Local energies of the spin-1 XYZ comb

Each cell n ∈ ℤ has spins aₙ and bₙ of length 1 (ħ = 1), and

H = Σₙ [aˣₙaˣₙ₊₁ + 0.5 (aʸₙaʸₙ₊₁ + aˣₙbˣₙ) + 2 aᶻₙaᶻₙ₊₁ + 0.25 aʸₙbʸₙ + aᶻₙbᶻₙ].

Bound the ground-state energy per cell, e, by Barta's inequality with Jastrow functions.

Bounds are rounded outwards (lower ones down, upper ones and ⟨H⟩ up), but a fraction's decimal after ≈ is rounded to the nearest. Gaps come from the printed bounds.

Turning a₁, b₂, a₃, b₄, … by π about z leaves no positive off-diagonal element. The ground state is then nonnegative, so for any ψ > 0, e is an average of the local energy Hψ/ψ per cell over configurations, and at least its minimum. For spins of length s and z component m, put ψ = φ Π √binomial(2s, s + m). A step from m to m ± 1 then contributes s ∓ m in place of a square root. A pattern lists the sites in the order a₁, b₁, a₂, … and repeats. In patterns, +, 0 and − are m = 1, 0 and −1.

For φ = 1 the local energy is 2.25 on ++, 1 on +0, −0.25 on +−, −1.5 on 0+, −4 on ++−+, −4.625 on +0−+ and −5.25 on +−−+, and a search of all patterns finds nothing lower than −5.25.

For φ = Πₙ u^((aᶻₙ)² + (bᶻₙ)²), lowering aᶻₙ and lowering aᶻₙ₊₁ multiplies φ by u^(−2aᶻₙ − 2aᶻₙ₊₁ + 2); lowering aᶻₙ and raising aᶻₙ₊₁, by u^(−2aᶻₙ + 2aᶻₙ₊₁ + 2); lowering aᶻₙ and lowering bᶻₙ, by u^(−2aᶻₙ − 2bᶻₙ + 2); lowering aᶻₙ and raising bᶻₙ, by u^(−2aᶻₙ + 2bᶻₙ + 2) (with the values before the move).

pattern | local energy | at u = 8/5
++ | 3 − 0.75u⁻² | 2.7070
+0 | 1.5 − 0.5u⁻² | 1.3047
+− | 1 − 1.25u⁻² | 0.5117
0+ | −0.5 − u² | −3.0600
00 | −1.5u² | −3.8400
+0−+ | −2.75 − 1.875u⁻² | −3.4824
+−−+ | −3 − 2.25u⁻² | −3.8789

Each piece of the local energy depends on at most three consecutive spins, so a configuration is a path through overlapping words, and the lowest is a cycle. The table shows a few, including the lowest from a search of them all, the pattern +−−+, so e ≥ −993/256 ≈ −3.8789.

For φ = Πₙ u^((aᶻₙ)²) v^(aᶻₙbᶻₙ) w^((bᶻₙ)²) t^(bᶻₙaᶻₙ₊₁), lowering aᶻₙ and lowering aᶻₙ₊₁ multiplies φ by u^(−2aᶻₙ − 2aᶻₙ₊₁ + 2) v^(−bᶻₙ − bᶻₙ₊₁) t^(−bᶻₙ₋₁ − bᶻₙ); lowering aᶻₙ and raising aᶻₙ₊₁, by u^(−2aᶻₙ + 2aᶻₙ₊₁ + 2) v^(−bᶻₙ + bᶻₙ₊₁) t^(−bᶻₙ₋₁ + bᶻₙ); lowering aᶻₙ and lowering bᶻₙ, by u^(−2aᶻₙ + 1) v^(−aᶻₙ − bᶻₙ + 1) w^(−2bᶻₙ + 1) t^(−bᶻₙ₋₁ − aᶻₙ₊₁); lowering aᶻₙ and raising bᶻₙ, by u^(−2aᶻₙ + 1) v^(aᶻₙ − bᶻₙ − 1) w^(2bᶻₙ + 1) t^(−bᶻₙ₋₁ + aᶻₙ₊₁).

pattern | local energy | at u = 10/7, v = 10/9, w = 9/5, t = 9/5
++ | 3 − 0.5u⁻²v⁻²t⁻² − 0.25u⁻¹v⁻¹w⁻¹t⁻² | 2.9117
+0 | 2 − 0.5u⁻² − 0.125u⁻¹wt⁻¹ − 0.375u⁻¹wt | 0.8170
+− | 1 − 0.5u⁻²v²t² − 0.75u⁻¹vw⁻¹t² | −1.0300
0+ | −0.125(uw⁻¹t⁻¹ + u²v⁻²t⁻² + u²v²t²) − 0.375uw⁻¹t − 0.75u² | −3.2056
00 | −0.375uv⁻¹w − 0.125uvw − u² | −3.2658
++−− | −1 − 1.5u⁻²v⁻²t² − 0.25u⁻¹v⁻¹w⁻¹t² | −3.2124
+0−0 | −2 − 1.5u⁻² − 0.375u⁻¹wt⁻¹ − 0.125u⁻¹wt | −3.2810
+−−+ | −3 − 1.5u⁻²v²t⁻² − 0.75u⁻¹vw⁻¹t⁻² | −3.3801
0+0− | −0.375(uw⁻¹t⁻¹ + u²v⁻²t² + u²v²t⁻²) − 0.125uw⁻¹t − 0.25u² | −3.1542
0+000− | −0.0625(uv⁻¹wt⁻¹ + uv⁻¹wt) − 0.125(uw⁻¹t⁻¹ + u²v⁻²t + u²v⁻¹t⁻¹ + u²v⁻¹t² + u²vt⁻² + u²vt + u²v²t⁻¹) − (1/6)uw⁻¹ − (1/24)(uw⁻¹t + u²v⁻¹ + u²v⁻¹t + u²t⁻¹ + u²t + u²vt⁻¹ + u²v) − (1/48)(uvwt⁻¹ + uvwt) | −3.3054

With words of five spins, the search finds no cycle below the pattern +−−+, so e ≥ −3.3801.

A matrix-product state of bond dimension 32 gives e ≤ −3.1004. Each row below optimizes one factor for every product of z components of its type and of even degree. Distances count places in the order above. The factors printed above were simplified, so a row of the same type can do better. A gap is the distance to −3.1004 as a fraction of |e| ≈ 3.1004.

products | factors | e ≥ | gap | some lowest patterns | ⟨H⟩ in ψ | time
one site | 2 | −3.872 | 25% | 00, +−−+ | −1.207 | 0.01 s
pairs, distance ≤ 1 | 4 | −3.352 | 8.1% | 00, ++−−, +−−+ | −0.786 | 0.01 s
pairs, distance ≤ 2 | 6 | −3.120 | 0.63% | +−00, +−−+, 0+00−+00 | −2.669 | 0.06 s
pairs, distance ≤ 3 | 8 | −3.116 | 0.50% | ++, +−00, +−−+ | −2.713 | 0.3 s
degree ≤ 4, distance ≤ 1 | 6 | −3.344 | 7.9% | 00, ++−−, +0−0 | −0.787 | 0.02 s
degree ≤ 4, distance ≤ 2 | 16 | −3.114 | 0.44% | 00, +0−0, +−−+ | −2.751 | 0.3 s

So local energies and that state give −3.114 ≤ e ≤ −3.1004. The lower bound comes from the optimized factors of the row “degree ≤ 4, distance ≤ 2”, by a separate certificate that is not printed. For comparison, locally translation-invariant density matrices on five spins give e ≥ −3.1060 (0.3 s), a gap of 0.0056, which is 2.4 times narrower than the 0.0136 of local energies. Altogether, with those density matrices, −3.1060 ≤ e ≤ −3.1004.